Inner projections for Hooke's atom

Two electrons in ℝ³ have H = ½(p₁² + p₂² + r₁² + r₂²) + V in oscillator units, with V = 5/r at distance r. In atomic units that is ω = 1/25. E is the second level with relative angular momentum 3 (a triplet) and an unexcited centre of mass.

Bounds are rounded outwards (lower ones down, upper ones up). Gaps come from the printed numbers.

Write the state as f(r) times the free r³ exp(−r²/4). On f, H = 6 + K + V, and means ⟨…⟩ have the weight r⁸ exp(−r²/2). Here Krᵏ = k rᵏ − k(k + 7) rᵏ⁻², so Kr = −8/r + r and Kr² = −18 + 2r². Its levels are 0, 2, 4, 6, … ⟨Krᵏ⟩ = 0 and ⟨r⟩ = μ = (128/35)√(2/π) ≈ 2.917978 give ⟨r⁻¹⟩ = (1/8)μ, ⟨r²⟩ = 9, ⟨r³⟩ = 10μ, ⟨r⁴⟩ = 99 and ⟨r⁵⟩ = 120μ.

Schwarz's inequality gives V ≥ |g⟩⟨g|/⟨g²/V⟩ for any g. Choosing g = (K − ε)f makes this weaker repulsion solvable: it lifts as many of K's levels above ε as the quadratic form G = ⟨fg⟩ + ⟨g²/V⟩ has negative directions. Try f = 1 − (1/9)r², with Kf = 2 − (2/9)r² and 1/V = r/5:
⟨f²⟩ = ⟨1 − (2/9)r² + (1/81)r⁴⟩ = 1 − 2 + 11/9 = 2/9
⟨rf²⟩ = ⟨r − (2/9)r³ + (1/81)r⁵⟩ = μ − (20/9)μ + (40/27)μ = (7/27)μ.
So G ≈ 0.15130(ε − 2)² − 0.22222(ε − 2), negative from 2.000 to 3.469. Hence E − 6 ≥ 3.468.

At ε = 3.638, one of two levels must be lifted:
f = 1 + 2.8r − 0.97r²
g = −22.4/r + 13.822 − 7.3864r + 1.58886r²
⟨fg⟩ ≈ −8.48854
⟨g²/V⟩ ≈ 8.48530.
G ≈ −0.00324 < 0, so E − 6 ≥ 3.638. Bazley's projection on 2, 3, 4, 8 and 16 of K's eigenfunctions gives 3.614, 3.6434, 3.6478, 3.65024 and 3.650458.

Building f from the first n of 1, r, r², …, with Rayleigh–Ritz in the same, encloses E − 6. Gaps are relative to V's shift of this level, about 1.65.
n | lower | upper | gap | time
3 | 3.638 | 3.667 | 1.8% | 10 ms
4 | 3.65032 | 3.65054 | 0.013% | 10 ms
6 | 3.6504769169 | 3.6504769182 | 7.9×10⁻⁸% | 20 ms
So 9.6504769169 ≤ E ≤ 9.6504769182.